A donor in a prolate valley and a parabolic well

The masses along x, y and z are 1, 1 and 10. In effective atomic units H = ½p_x² + ½p_y² + 0.05p_z² + 0.05z² − 1/r. Enclose E, the second level with L_z = m = 1 and even parity under z → −z, in the 3D continuum.

Bounds are rounded outwards (lower ones down, upper ones up). Gaps and percentages come from the printed numbers.

Without the attraction the spectrum starts at E₀ = 0.05, the zero-point energy of the well.

Lowering every inverse mass to 0.1 and dropping the harmonic term leaves a Coulomb level with n = 3, so E ≥ −1/(2·0.1·3²) ≥ −0.55556.

To prove E ≥ ε, show that H − ε has at most one negative eigenvalue. For a share t of the kinetic energy, write H − ε = [t(p² + λ²)/2 − 1/r] + W. The bracket is diagonal in the Sturmians, which are Coulomb functions with the common exponent λ and ⟨1/r⟩ = 1. Its entries are tλn − 1, with n = radial nodes + ℓ + 1, so only the first few are negative. W is a sum of squares ‖Xψ‖². Projecting each Xψ on a few Sturmians can only lower it, and leaves a finite matrix (Bazley–Fox).

Take t = 0.1, λ = 1.7 and ε = −0.14451, so that W = 0.45(p_x² + p_y²) + 0.05z² + 0.00001. Drop the last term, which is positive. Let c₁ to c₈ be ψ's coefficients on (nℓ) = 2p, 3p, 4p, 4f, 5p, 5f, 6p, 6f. The bracket is nonnegative on all others, and on these it gives
  −0.66c₁² − 0.49c₂² − 0.32c₃² − 0.32c₄² − 0.15c₅² − 0.15c₆² + 0.02c₇² + 0.02c₈².
Projected on n ≤ 4, the term in p_x² + p_y² adds
  1.190(c₁ + (3/7)c₂ − (2√10/35)c₃ + 0.3794c₄ − (3√5/70)c₅ + (6√30/245)c₆)²
  + 1.311(c₂ + (√10/10)c₃ − (√15/210)c₄ − (√5/10)c₅ + (2√30/35)c₆)²
  + 0.9180(c₃ − (√6/42)c₄ + (√2/2)c₅ − (2√3/21)c₆)²
  + 0.4371(c₄ + (√2/4)c₆)²
  + 0.3825(c₅)²
  + 0.3825(c₆)².
The term in z² adds
  0.03053(c₁ − (3/2)c₂ + (3√10/10)c₃ + (8√15/15)c₄ − (√5/10)c₅ − (2√30/15)c₆)²
  + 0.05343(c₂ − (3√10/5)c₃ − 1.180c₄ + (3√5/5)c₅ + 2.295c₆ − (2√35/35)c₇ − (8√15/35)c₈)².
The sum has the diagonal 0.561, 1.16, 0.988, 0.497, 0.866, 0.760, 0.0261, 0.0619. Eliminating c₈ down to c₁ gives the pivots 0.062, 0.022, 0.561, 0.752, 0.407, 0.494, 0.046, −6.66. With only one negative pivot, E ≥ −0.14451.

Now every square is projected on n ≤ N + 1 and ℓ ≤ max ℓ + 1. The upper bound is Rayleigh–Ritz's on n ≤ N, with its own λ, and both are checked in interval arithmetic.
N | max ℓ | functions | λ | t | lower | upper | gap/binding | seconds, given λ
3 | 2 | 2 | 1.7 | 0.099 | −0.15 | 0.34 | 6.5 | 0.03
4 | 3 | 4 | 1.5 | 0.096 | −0.107 | 0.19 | 4.0 | 0.03
6 | 5 | 9 | 1.5 | 0.075 | −0.072 | 0.08 | 2.0 | 0.04
8 | 7 | 16 | 1.5 | 0.064 | −0.055 | 0.034 | 1.2 | 0.04
11 | 10 | 30 | 1.5 | 0.057 | −0.044 | 0.010 | 0.72 | 0.04
15 | 14 | 56 | 1.5 | 0.051 | −0.0336 | −0.009 | 0.33 | 0.04
21 | 18 | 108 | 2 | 0.031 | −0.0281 | −0.0180 | 0.13 | 0.06
29 | 22 | 198 | 2.5 | 0.021 | −0.0262 | −0.0219 | 0.057 | 0.1
41 | 28 | 378 | 3 | 0.015 | −0.02545 | −0.0242 | 0.017 | 0.3
56 | 36 | 684 | 3 | 0.015 | −0.02530 | −0.02506 | 0.0032 | 0.9
The binding energy obeys 0.07506 ≤ E₀ − E ≤ 0.07530, and relative gaps use its lower end. The earlier lower bounds fall short of the best upper one by 707% (heaviest mass) and 159% (the worked projection).

At N = 29 and ε = −0.0262, W = 0.4895(p_x² + p_y²) + 0.0395|p_z − iz|² + 0.0105z² + 0.000075. Without the term in p_x² + p_y², the bound is −2.1; without |p_z − iz|², the bound is −0.075; without z², the bound is −0.0312.

Keeping only the lowest angular momenta, at N = 29 and the same λ, with t searched afresh:
max ℓ | its weight in ψ at N = 56 (uncertified) | lower | upper
1 | 0.3313 | −0.20 | 0.29
3 | 0.2073 | −0.14 | 0.13
5 | 0.1508 | −0.096 | 0.061
7 | 0.1075 | −0.074 | 0.029
9 | 0.0736 | −0.056 | 0.010

The best Ritz function's moments (uncertified) are ⟨1/r⟩ ≈ 0.149, ⟨x² + y²⟩ ≈ 102, ⟨z²⟩ ≈ 0.495, ⟨p_x² + p_y²⟩ ≈ 0.145 and ⟨p_z²⟩ ≈ 0.534.

Other levels, bounded the same way:
sector | level | lower | upper | level − E ≥ | ≤
m = 0, even in z | 1 | −0.918410 | −0.918389 | −0.893350 | −0.893089
m = 2, even in z | 1 | −0.02837 | −0.02801 | −0.00331 | −0.00271
m = 1, even in z | 1 | −0.147821 | −0.147818 | −0.122761 | −0.122518

Varying the coefficient of z²:
coefficient of z² | E₀ | binding at least | at most
0.008 | 0.02 | 0.077479 | 0.077490
0.032 | 0.04 | 0.07459 | 0.07511
0.05 | 0.05 | 0.07506 | 0.07530